Four spin-½ fermions in a harmonic trap with a barrier, in one dimension

Four spin-½ fermions (ħ = m = 1) move in the continuum on the whole line, in the potential v(x) = 0.25x² + 3 exp(−(x − 0.5)²). They have the Gaussian repulsion w(r) = exp(−r²). E is the lowest singlet, and E′ the lowest triplet.

Bounds, including those on v, orbital energies and Onsager's cost, are rounded outwards (lower ones down, upper ones up). Gaps and the percentage recovered come from the printed numbers.

Cutting the line at ±7 with Neumann conditions can only lower E, and v ≥ 12.250 outside. With one, two, three or four particles out there, their repulsion dropped and the rest bounded as below, the energy is at least 5.035 + 12.250 = 17.285, 2.967 + 2 × 12.250 = 27.467, 1.198 + 3 × 12.250 = 37.948 or 4 × 12.250 = 49.000. So a lower bound for |x| < 7 holds on the whole line, up to 17.285.

Inside the cuts, orbitals 1 to 6 have energies of at least 1.198, 2.040, 2.418, 3.248, 3.679, 4.419. Dropping w gives E ≥ 2 × 1.198 + 2 × 2.040 = 6.476.

Onsager: w is positive definite, so the four particles with countercharges 0.8, 1, 0.8 and 0.7 at −2, −1, 1.5 and 2.5 have energy ≥ 0, self-terms included. In place of their repulsion, v gains 0.8w(|x + 2|) + w(|x + 1|) + 0.8w(|x − 1.5|) + 0.7w(|x − 2.5|), at a cost of ½(4 + 0.8² + 1² + 0.8² + 0.7²)w(0) + 1.36w(1) + 0.8w(2.5) + 1.34w(3.5) + 0.56w(4.5) ≤ 3.887. The new levels inside the cuts give E ≥ 2 × 2.330 + 2 × 2.969 − 3.887 = 6.711, recovering 20% of w's effect (about 1.20).

A preliminary trial state gives E ≤ 7.68. Bazley's inequality w ≥ P[P(w + c)⁻¹P]⁻¹P − c holds for any projection P and shift c > 0. If P keeps the orbital products with energy under the cutoff 7.68 + 6c, all others stay at or above 7.68, and a finite matrix gives the bound. Projected singly, the pairs in the orbitals (1,1,2,2), even or odd under exchange, would trade means for harmonic means:
pair | number | ⟨w⟩ | 1/⟨1/(w + 0.2)⟩ − 0.2
(1,1) even | 1 | 0.616 | 0.426
(1,2) odd | 3 | 0.022 − 0.008 ≈ 0.014 | 0.006
(1,2) even | 1 | 0.022 + 0.008 ≈ 0.030 | 0.010
(2,2) even | 1 | 0.584 | 0.364
First order is about 6.476 + 0.616 + 3 × 0.014 + 0.030 + 0.584 ≈ 7.748. The cutoff 8.88 keeps eleven singlets and gives 7.439. The best trial state's main configurations in the first eight orbitals have these uncertified weights.
orbitals | energy | in that matrix's lowest state | in the best trial state
(1,1,2,2) | 2 × 1.198 + 2 × 2.040 = 6.476 | 0.9838 | 0.9649
(2,2,3,3) | 2 × 2.040 + 2 × 2.418 = 8.916 | left out | 0.0059
(1,1,2,6) | 2 × 1.198 + 2.040 + 4.419 = 8.855 | 0.0035 | 0.0047
(1,2,2,3) | 1.198 + 2 × 2.040 + 2.418 = 7.696 | 0.0042 | 0.0039
(1,2,2,4) | 1.198 + 2 × 2.040 + 3.248 = 8.526 | 0.0018 | 0.0036
(1,2,2,5) | 1.198 + 2 × 2.040 + 3.679 = 8.957 | left out | 0.0029
(1,1,4,4) | 2 × 1.198 + 2 × 3.248 = 8.892 | left out | 0.0028
all others | – | 0.0067 | 0.0113

Rayleigh–Ritz with walls at ±7 gives upper bounds, and gaps are relative to w's effect, 1.20.
c | cutoff | Neumann states | lower | upper | gap | time
0.2 | 8.88 | 11 | 7.43 | 7.73 | 25% | 0.097 s
0.5 | 10.68 | 47 | 7.625 | 7.681 | 4.7% | 0.14 s
1 | 13.68 | 194 | 7.6661 | 7.6732 | 0.59% | 0.35 s
2 | 19.68 | 1262 | 7.67189 | 7.67206 | 0.014% | 3.0 s
At the fixed cutoff 13.68, c = 0.05 gives 7.6264, c = 0.5 gives 7.6612, c = 1 gives 7.6661 and c = 1.1 gives only the omitted states' 13.68 − 6 × 1.1 = 7.08. Altogether 7.67189 ≤ E ≤ 7.67206.

The same method encloses the other states.
state | bound without w (inside the cuts) | main orbitals and weight | lower | upper | minus E
lowest triplet | 6.854 | (1,1,2,3), 95% | 8.0197 | 8.0218 | [0.34764, 0.34991]
lowest quintet | 8.904 | (1,2,3,4), 97% | 9.44092 | 9.44175 | [1.76886, 1.76986]
The ratio of the quintet's excitation energy to the triplet's lies in [5.055, 5.092].

Other repulsions give:
w | E | E′ − E
0.1 exp(−r²) | [6.60287, 6.60293] | [0.37836, 0.37850]
0.25 exp(−r²) | [6.78958, 6.78979] | [0.37630, 0.37683]
0.5 exp(−r²) | [7.09329, 7.09387] | [0.36953, 0.37108]
1.5 exp(−r²) | [8.2056, 8.2068] | [0.3102, 0.3254]